Casimir inequalities for a spin-(½, 1, ½) Heisenberg strip with three sites, one square and one pendant spin per cell

Each cell n ∈ ℤ has spins aₙ, bₙ and cₙ of lengths ½, 1 and ½ (ħ = 1), and

H = Σₙ [2 (aₙ·bₙ + aₙ·cₙ + cₙ·aₙ₊₂) + aₙ·aₙ₊₁].

Bound the ground-state energy per cell, e, in exact rationals by adding angular momenta.

Bounds and percentage ranges are rounded outwards (lower ends down, upper ends up), but a fraction's decimal after ≈ is rounded to the nearest. The gap and percentages come from the printed bounds.

Averaged over n, let x = ⟨aₙ·bₙ⟩, y = ⟨aₙ·cₙ + cₙ·aₙ₊₂⟩/2 and z = ⟨aₙ·aₙ₊₁⟩, so that e = 2x + 4y + z. A block here is two groups of spins, with one coupling inside each and one between them. The pairs in a group of total length A add up to [A(A + 1) − Σs(s + 1)]/2, and groups of lengths A ≥ B have a scalar product in [−B(A + 1), AB]. A block's lowest level, averaged over its images under the lattice's symmetries, is a linear inequality on the means, and a linear program combines these.

Single bonds give x ≥ −1, y ≥ −3/4 and z ≥ −3/4, so e ≥ −2 − 3 − 3/4 = −23/4 = −5.75.

Blocks of three spins:
- a₁·(b₁ + c₁) ≥ −½×(3/2 + 1), so x + y ≥ −5/4 (the last optimum had −7/4).
- a₁·(b₁ + a₂) ≥ −½×(3/2 + 1), so x + z ≥ −5/4 (was −7/4).
- c₁·(a₁ + a₃) ≥ −½×(1 + 1), so y ≥ −1/2 (was −3/4).
Then e = (x + y) + (x + z) + 3y ≥ −5/4 − 5/4 − 3/2 = −4. An optimal point is x = −3/4, y = −1/2, z = −1/2.

Blocks of four spins:
- a₃·(c₁ + b₃ + c₃) ≥ −½×(2 + 1), so x + 2y ≥ −3/2 (was −7/4).
- a₂·(a₁ + b₂ + a₃) ≥ −½×(2 + 1), so x + 2z ≥ −3/2 (was −7/4).
- a₃·(c₁ + a₂ + c₃) ≥ −½×(3/2 + 1), so 2y + z ≥ −5/4 (was −3/2).
Then e = (5/3)(x + 2y) + (1/3)(x + 2z) + (1/3)(2y + z) ≥ −5/2 − 1/2 − 5/12 = −41/12 ≈ −3.4167. An optimal point is x = −2/3, y = −5/12, z = −5/12.

Blocks of five spins:
- a₃·(c₁ + a₂ + b₃ + c₃) ≥ −½×(5/2 + 1), so x + 2y + z ≥ −7/4 (was −23/12).
Then e = (x + 2y) + (x + 2y + z) ≥ −3/2 − 7/4 = −13/4 = −3.25. An optimal point is x = −1, y = −1/4, z = −1/4. Such blocks of six gain nothing in x, y and z alone.

All two-group blocks of up to six among nine consecutive spins (ordered a₁, b₁, c₁, a₂, …), with 18 unknowns, stay at −13/4.

From above, take products of blocks in which two groups at full length are coupled to their least total spin. The projection theorem gives the moments, and a bond between blocks has their product. Periods of 1, 2 and 3 cells were searched.
- Single spins, repeated every two cells: point a₁, b₂, c₂ up and b₁, c₁, a₂ down. Then x = −1/2, y = −1/4 and z = −1/4, so e ≤ −9/4 = −2.25.
- Pairs, repeated every two cells: couple b₁ with a₁ to total spin ½, pointing up, so that ⟨a₁·b₁⟩ = −1, ⟨bᶻ₁⟩ = 2/3 and ⟨aᶻ₁⟩ = −1/6; likewise b₂ with a₂, pointing down; point c₁ up and c₂ down. Then x = −1, y = −1/12 and z = −1/36, so e ≤ −85/36 ≈ −2.3611.
- Up to five spins, repeated every two cells: couple b₁ + c₁ (spin 3/2) with a₁ to total spin 1, pointing up, so that ⟨a₁·b₁⟩ = −5/6, ⟨a₁·c₁⟩ = −5/12, ⟨bᶻ₁⟩ = 5/6, ⟨cᶻ₁⟩ = 5/12 and ⟨aᶻ₁⟩ = −1/4; likewise b₂ + c₂ with a₂, pointing down. Then x = −5/6, y = (−2×5/12 − 2×5/48)/4 = −25/96 and z = −1/16, so e ≤ −133/48 ≈ −2.7708.

Numerically, locally translation-invariant density matrices on 9 spins certify e ≥ −3.133 (0.5 s for the best cluster tried), and a matrix-product state of bond dimension 32 certifies e ≤ −3.078 (2 s). The gap between the rational bounds −13/4 and −133/48 is 0.479, about 16% of |e| ≈ 3.078. By the numerical bounds, the rational lower bound's own error is 24 to 36% of that gap.

The matrix-product state has x = −0.779, y = −0.335 and z = −0.181 (uncertified). Its excess over −13/4, which includes its own error, is the sum of each inequality's slack times its multiplier:

inequality | slack | multiplier | product
x + 2y ≥ −3/2 | 0.051 | 1 | 0.051
x + 2y + z ≥ −7/4 | 0.120 | 1 | 0.120

These products, from the rounded means, add up to 0.171.

With coupling J on the z bonds, e = 2x + 4y + Jz. Other blocks then matter too:
- a₃·(c₁ + a₂ + b₃ + c₃ + a₄) ≥ −½×(3 + 1), so x + 2y + 2z ≥ −2.
- a₂·(a₁ + c₂ + a₃) ≥ −½×(3/2 + 1), so y + 2z ≥ −5/4.

J | optimal x, y, z | e ≥
0 to 4 | −1, −1/4, −1/4 | −3 − (1/4)J
4 to 8 | −1/2, −1/4, −1/2 | −2 − (1/2)J